10 repelling beads joined by 9 springs into a tree

Classical beads a to j move in a plane. Each of the springs ab, bc, bj, cd, de, di, ef, eg, eh has the energy r²/2, and each of the 45 pairs of beads adds 1/r², r being their distance. Springs can cross. Enclose the lowest energy E₀.

Bounds are rounded outwards (lower ones down, upper ones up), the best c down, and energies in other dimensions up. Unless stated otherwise, gaps come from the printed bounds.

For any w > 0, 1/r² ≥ m(w) − wr²/2 with m = √(2w), and equality at w = 2/r⁴. Giving each pair a weight w leaves Σ m(w) plus a quadratic form in the positions, with the matrix Ω = L − L(w), where L is the springs' graph Laplacian and L(w) that of the weights. So Ω ⪰ 0 proves E₀ ≥ Σ m(w).

Equal weights. The degrees are 1, 3, 2, 3, 4, 1, 1, 1, 1, 1, and det(λ − L) = λ(λ − 1)³(λ⁶ − 15λ⁵ + 83λ⁴ − 207λ³ + 227λ² − 93λ + 10). Its lowest nonzero root, 0.16396, must cover the eigenvalue 10w of L(w), so w = 0.01639 (rounded down) and E₀ ≥ 8.14.

Paths. There are 9, 13, 10, 7, 6 pairs at graph distances D = 1, 2, 3, 4, 5. Try w = c/D⁴. By Cauchy–Schwarz a pair's r² is at most D times the sum of r² along a shortest path, so it loads each spring there by c/D³, shared equally among such paths. The loads, divided by c, are
de: 1 + 5/8 + 7/27 + 5/64 + 6/125 = 2.0104
cd: 1 + 3/8 + 7/27 + 7/64 + 6/125 = 1.7916
bc: 1 + 3/8 + 4/27 + 7/64 + 6/125 = 1.6805
ef eg eh: 1 + 3/8 + 2/27 + 1/64 + 2/125 = 1.4807
di: 1 + 2/8 + 4/27 + 2/64 = 1.4294
ab bj: 1 + 2/8 + 1/27 + 2/64 + 3/125 = 1.3423
Loads up to 1 keep Ω ⪰ 0, so c ≈ 0.4974. The unrounded c gives m ≈ 0.9974, 0.2494, 0.1108, 0.0623, 0.0399 and E₀ ≥ 14.00. Testing Ω directly allows c = 0.6159, for 15.58.

Free weights. E is convex in the Gram matrix of the beads, so its minimum in 9 dimensions is easy to find, and its unrounded distances give the best w, here rounded down.
pairs | D | r | w | m | r in 2D
ab bj | 1 | 1.299 | 0.701 | 1.1841 | 1.30
bc | 1 | 1.402 | 0.518 | 1.0178 | 1.41
cd | 1 | 1.439 | 0.465 | 0.9644 | 1.45
de | 1 | 1.540 | 0.355 | 0.8426 | 1.58
di | 1 | 1.319 | 0.661 | 1.1498 | 1.32
ef eg eh | 1 | 1.353 | 0.596 | 1.0918 | 1.35–1.39
ac cj | 2 | 2.417 | 0.0585 | 0.3421 | 2.43
aj | 2 | 2.077 | 0.107 | 0.4626 | 2.06
bd | 2 | 2.840 | 0.0307 | 0.2478 | 2.86
ce | 2 | 2.791 | 0.0329 | 0.2565 | 2.86
ci | 2 | 2.210 | 0.0838 | 0.4094 | 2.13
df dg dh | 2 | 2.462 | 0.0544 | 0.3298 | 2.22–2.97
ei | 2 | 2.409 | 0.0593 | 0.3444 | 2.48
fg fh gh | 2 | 2.098 | 0.103 | 0.4539 | 1.76–2.66
ad dj | 3 | 3.767 | 0.00993 | 0.1409 | 3.76–3.81
be | 3 | 4.145 | 0.00677 | 0.1164 | 4.23
bi | 3 | 3.426 | 0.0145 | 0.1703 | 3.32
cf cg ch | 3 | 3.579 | 0.0121 | 0.1556 | 2.95–4.20
fi gi hi | 3 | 3.182 | 0.0195 | 0.1975 | 2.45–3.77
ae ej | 4 | 5.021 | 0.00314 | 0.0792 | 4.95–5.27
ai ij | 4 | 4.280 | 0.00595 | 0.1091 | 3.82–4.51
bf bg bh | 4 | 4.853 | 0.0036 | 0.0849 | 4.09–5.52
af ag ah fj gj hj | 5 | 5.686 | 0.00191 | 0.0618 | 4.46–6.62
Ω has the diagonal 0.109, 1.017, 0.747, 1.305, 1.752, 0.105, 0.105, 0.105, 0.111, 0.109, and exact elimination finds only the positive pivots 0.109, 0.195, 0.187, 0.229, 0.572, 0.001, 0.0009, 0.0005, 0.0003. So E₀ ≥ 17.00. Weights of 14 digits (0.01 s) give 17.01, and with the best of 150 descents in 2D,
17.01 ≤ E₀ ≤ 17.26.

Relative to the upper bound, the gap is 53% with equal weights, 19% with paths, 9.7% with the best c and 1.4% with free weights. The relaxed optimum spans 5 dimensions (numerically), with Σx² = 45.9, 4.39, 2.20, 2.20, 2.16 along its principal axes. The trial has Σx² = 49.1, 9.29. Of the gap, from unrounded values, 0.3% is the quadratic form Ω, and the tangents lose 99.7%, led by the rows of fg (45.4%), fi (17.9%) and df (15.0%). The best energies found in 1D (22.61) and in 3D (17.04) obey the same bound.